Spectral gap of a quantum graph with 13 vertices and 19 wires

The wires are AB, AC, AD, BF, BM, CF, CK, DE, EH, FJ, GI, HL, IJ, IK, KL of length 1; DG, EL, GJ, HK of length 2. The Hamiltonian is −d²/dx², with ψ continuous and outgoing slopes that add up to zero at each vertex, so λ₁ = 0. Bound the gap λ₂. Does an extra wire raise it or lower it?

Bounds are rounded outwards (lower ones down, upper ones up). Percentages and ratios come from the printed bounds.

Cutting BM disconnects the graph, so rearrangement compares it only with an interval of the same length 23 (Nicaise): λ₂ ≥ π²/529 ≥ 0.0186.

From above, take ψ linear on each wire, with A = −4, B = −8, C = −3, D = 1, E = 8, F = −7, G = −4, H = 10, I = −3, J = −6, K = 3, L = 9, M = −10.

wire | ℓ | ∫ψ′² | ∫ψ | ∫ψ²
AB | 1 | 16 | −6 | 112/3
AC | 1 | 1 | −7/2 | 37/3
AD | 1 | 25 | −3/2 | 13/3
BF | 1 | 1 | −15/2 | 169/3
BM | 1 | 4 | −9 | 244/3
CF | 1 | 16 | −5 | 79/3
CK | 1 | 36 | 0 | 3
DE | 1 | 49 | 9/2 | 73/3
DG | 2 | 25/2 | −3 | 26/3
EH | 1 | 4 | 9 | 244/3
EL | 2 | 1/2 | 17 | 434/3
FJ | 1 | 1 | −13/2 | 127/3
GI | 1 | 1 | −7/2 | 37/3
GJ | 2 | 2 | −10 | 152/3
HK | 2 | 49/2 | 13 | 278/3
HL | 1 | 1 | 19/2 | 271/3
IJ | 1 | 9 | −9/2 | 21
IK | 1 | 36 | 0 | 3
KL | 1 | 36 | 6 | 39
all | 23 | 551/2 | −1 | 2494/3

With its mean removed, λ₂ ≤ (551/2)/(2494/3 − (−1)²/23) = 38019/114718 ≤ 0.3315.

On all such functions, ∫ψ′² − 0.33∫ψ² has the diagonal (2.67, 2.67, 2.67, 2.06, 2.06, 2.67, 1.45, 2.06, 2.67, 2.06, 2.95, 2.06, 0.89) and the off-diagonals −1.055 for ℓ = 1 and −0.61 for ℓ = 2. Of its pivots 2.67, 2.25, 2.18, 1.45, 1.29, 1.21, 0.958, 0.935, 1.26, −4.59, 3.91, 0.435, 0.00053, one is negative, so these functions' gap exceeds 0.33. The rest of a general ψ vanishes at the vertices, adds its energy without a cross term, and costs at least π²/4. By Cauchy–Schwarz, 1/λ₂ ≤ 1/0.33 + 4/π², so λ₂ ≥ 0.2910. Dividing the wires into equal elements, the same two arguments give:

length | nodes | lower | upper | width/upper | time
1 | 17 | 0.309 | 0.320 | 3.4% | 2 ms
1/2 | 40 | 0.3111 | 0.3137 | 0.83% | 4 ms
1/4 | 86 | 0.31150 | 0.31212 | 0.20% | 7 ms
1/8 | 178 | 0.31158 | 0.31174 | 0.051% | 30 ms

On a wire of length ℓ, a solution of energy k² is fixed by its end values, which allows an exact count. The number of levels below k² is Σ⌊kℓ/π⌋ plus the number of negative Gaussian pivots of the vertex matrix with diagonal Σ cot kℓ and off-diagonals −1/sin kℓ.

Here every kℓ is below π, so only the pivots count.

k | pivots, A to M | count
0.55822 | 4.80, 4.06, 3.93, 2.62, 2.33, 2.23, 1.68, 1.69, 2.24, −8.35, 6.91, 0.728, 4.0×10⁻⁵ | 1
0.55823 | 4.80, 4.06, 3.93, 2.62, 2.33, 2.23, 1.68, 1.69, 2.24, −8.36, 6.91, 0.727, −0.00019 | 2

The count alone gives 0.311609 ≤ λ₂ ≤ 0.311621, and its lower bound is 17 times the first one.

An extra wire adds both a connection and some length. The same count is repeated for four of the 78 pairs of vertices, starting where the trial ψ differs most.

added | ℓ | trial ψ at its vertices | new λ₂ ≥ | new λ₂ ≤ | change of midpoint
HM | 1 | 10, −10 | 0.37435 | 0.37436 | +20%
HM | 3 | 10, −10 | 0.32314 | 0.32315 | +3.7%
HM | 8 | 10, −10 | 0.13082 | 0.13083 | −58%
IL | 1 | −3, 9 | 0.37033 | 0.37034 | +19%
IL | 3 | −3, 9 | 0.32260 | 0.32261 | +3.5%
IL | 8 | −3, 9 | 0.15729 | 0.15730 | −50%
KL | 1 | 3, 9 | 0.32033 | 0.32034 | +2.8%
KL | 3 | 3, 9 | 0.27609 | 0.27610 | −11%
KL | 8 | 3, 9 | 0.14168 | 0.14169 | −55%
EH | 1 | 8, 10 | 0.28755 | 0.28756 | −7.7%
EH | 3 | 8, 10 | 0.23871 | 0.23872 | −23%
EH | 8 | 8, 10 | 0.12334 | 0.12335 | −60%

Among these, the largest rise is 20%, for HM of length 1, and the largest fall is 60%, for EH of length 8.